Testing nine moments of four fermion modes

The c are fermion operators, and n = c†c. Does any state have these means?
  (a) ⟨n₁⟩ = 0.8, ⟨n₂⟩ = 0.3, ⟨n₁n₂⟩ = 0.2, ⟨n₁n₃⟩ = 0.7, ⟨n₂n₃⟩ = 0, ⟨n₁c†₂c₃⟩ = 0.3, ⟨n₂c†₁c₄⟩ = −0.3, ⟨n₃c†₁c₂⟩ = 0.4, ⟨c†₁c†₃c₄c₂⟩ = 0.4
  (b) ⟨n₁⟩ = 0.32, ⟨n₂⟩ = 0.04, ⟨n₁n₂⟩ = 0, ⟨n₁n₃⟩ = 0.16, ⟨n₂n₃⟩ = 0.04, ⟨n₁c†₂c₃⟩ = 0, ⟨n₂c†₁c₄⟩ = 0, ⟨n₃c†₁c₂⟩ = −0.08, ⟨c†₁c†₃c₄c₂⟩ = 0.2
  (c) ⟨n₁⟩ = 0.6, ⟨n₂⟩ = 0.1, ⟨n₁n₂⟩ = 0, ⟨n₁n₃⟩ = 0.4, ⟨n₂n₃⟩ = 0, ⟨n₁c†₂c₃⟩ = −0.1, ⟨n₂c†₁c₄⟩ = 0, ⟨n₃c†₁c₂⟩ = 0.2, ⟨c†₁c†₃c₄c₂⟩ = −0.3
  (d) ⟨n₁⟩ = 0.7, ⟨n₂⟩ = 0.7, ⟨n₁n₂⟩ = 0.5, ⟨n₁n₃⟩ = 0.1, ⟨n₂n₃⟩ = 0.2, ⟨n₁c†₂c₃⟩ = 0.2, ⟨n₂c†₁c₄⟩ = 0.4, ⟨n₃c†₁c₂⟩ = −0.2, ⟨c†₁c†₃c₄c₂⟩ = −0.2

(a) For A = x₁·n₁c₄ + x₂·n₂c₁ + x₃·c†₂c₃c₁ + x₄·n₂c₃ with real x, every state has ⟨A†A + AA†⟩ = xᵀMx ≥ 0 (the T2 condition). Here Mᵢⱼ is the real part of ⟨Oᵢ†Oⱼ + OⱼOᵢ†⟩, for the operators O in A. The given means are real, so the adjoint of each operator has the same mean:
  M₁₁ = ⟨n₁⟩; M₁₂ = −⟨n₂c†₁c₄⟩; M₁₃ = ⟨c†₁c†₃c₄c₂⟩; M₁₄ = 0
  M₂₂ = ⟨n₂⟩; M₂₃ = ⟨n₁c†₂c₃⟩; M₂₄ = 0
  M₃₃ = ⟨n₂⟩ − ⟨n₁n₂⟩ + ⟨n₁n₃⟩ − ⟨n₂n₃⟩; M₃₄ = −⟨n₃c†₁c₂⟩
  M₄₄ = ⟨n₂⟩
With the given numbers, M = [[0.8, 0.3, 0.4, 0], [0.3, 0.3, 0.3, 0], [0.4, 0.3, 0.8, −0.4], [0, 0, −0.4, 0.3]]. No principal 2 × 2 minor is negative. Completing squares,
  10xᵀMx = (1/3)(−4x₃ + 3x₄)² + 3(x₁ + x₂ + x₃)² + (1/5)(5x₁ + x₃)² − (8/15)x₃².

The squared forms are independent, so a negative coefficient makes xᵀMx negative for some x, and no state has these means. For example, A = n₁c₄ + 2n₂c₁ − 4n₂c₃ − 3c†₂c₃c₁ demands ⟨n₁⟩ + 29⟨n₂⟩ − 9⟨n₁n₂⟩ + 9⟨n₁n₃⟩ − 9⟨n₂n₃⟩ − 12⟨n₁c†₂c₃⟩ − 4⟨n₂c†₁c₄⟩ − 24⟨n₃c†₁c₂⟩ − 6⟨c†₁c†₃c₄c₂⟩ ≥ 0, but 0.8 + 29·0.3 − 9·0.2 + 9·0.7 − 12·0.3 − 4·(−0.3) − 24·0.4 − 6·0.4 = −0.4.

(b) With the given numbers, M = [[0.32, 0, 0.2, 0], [0, 0.04, 0, 0], [0.2, 0, 0.16, 0.08], [0, 0, 0.08, 0.04]]. Completing squares,
  25xᵀMx = x₂² + (2x₃ + x₄)² + (1/8)(8x₁ + 5x₃)² − (25/8)x₃².

No state has these means: A = n₁c₄ + n₂c₃ − c†₂c₃c₁ demands ⟨n₁⟩ + 2⟨n₂⟩ − ⟨n₁n₂⟩ + ⟨n₁n₃⟩ − ⟨n₂n₃⟩ + 2⟨n₃c†₁c₂⟩ − 2⟨c†₁c†₃c₄c₂⟩ ≥ 0, but 0.32 + 2·0.04 + 0.16 − 0.04 + 2·(−0.08) − 2·0.2 = −0.04.

(c) With the given numbers, M = [[0.6, 0, −0.3, 0], [0, 0.1, −0.1, 0], [−0.3, −0.1, 0.5, −0.2], [0, 0, −0.2, 0.1]]. Completing squares,
  10xᵀMx = (x₂ − x₃)² + (−2x₃ + x₄)² + (3/2)(2x₁ − x₃)² − (3/2)x₃².

No state has these means: A = n₁c₄ + n₂c₁ + 2n₂c₃ + 2c†₂c₃c₁ demands ⟨n₁⟩ + 9⟨n₂⟩ − 4⟨n₁n₂⟩ + 4⟨n₁n₃⟩ − 4⟨n₂n₃⟩ + 4⟨n₁c†₂c₃⟩ − 2⟨n₂c†₁c₄⟩ − 8⟨n₃c†₁c₂⟩ + 4⟨c†₁c†₃c₄c₂⟩ ≥ 0, but 0.6 + 9·0.1 + 4·0.4 + 4·(−0.1) − 8·0.2 + 4·(−0.3) = −0.1.

(d) With the given numbers, M = [[0.7, −0.4, −0.2, 0], [−0.4, 0.7, 0.2, 0], [−0.2, 0.2, 0.1, 0.2], [0, 0, 0.2, 0.7]]. Completing squares,
  10xᵀMx = (1/7)(2x₃ + 7x₄)² + (1/21)(−14x₁ + 14x₂ + 3x₃)² − (1/21)(7x₁ − 16x₂)² + (69/7)x₂².

No state has these means: A = n₁c₄ − n₂c₁ − n₂c₃ + 4c†₂c₃c₁ demands ⟨n₁⟩ + 18⟨n₂⟩ − 16⟨n₁n₂⟩ + 16⟨n₁n₃⟩ − 16⟨n₂n₃⟩ − 8⟨n₁c†₂c₃⟩ + 2⟨n₂c†₁c₄⟩ + 8⟨n₃c†₁c₂⟩ + 8⟨c†₁c†₃c₄c₂⟩ ≥ 0, but 0.7 + 18·0.7 − 16·0.5 + 16·0.1 − 16·0.2 − 8·0.2 + 2·0.4 + 8·(−0.2) + 8·(−0.2) = −0.3.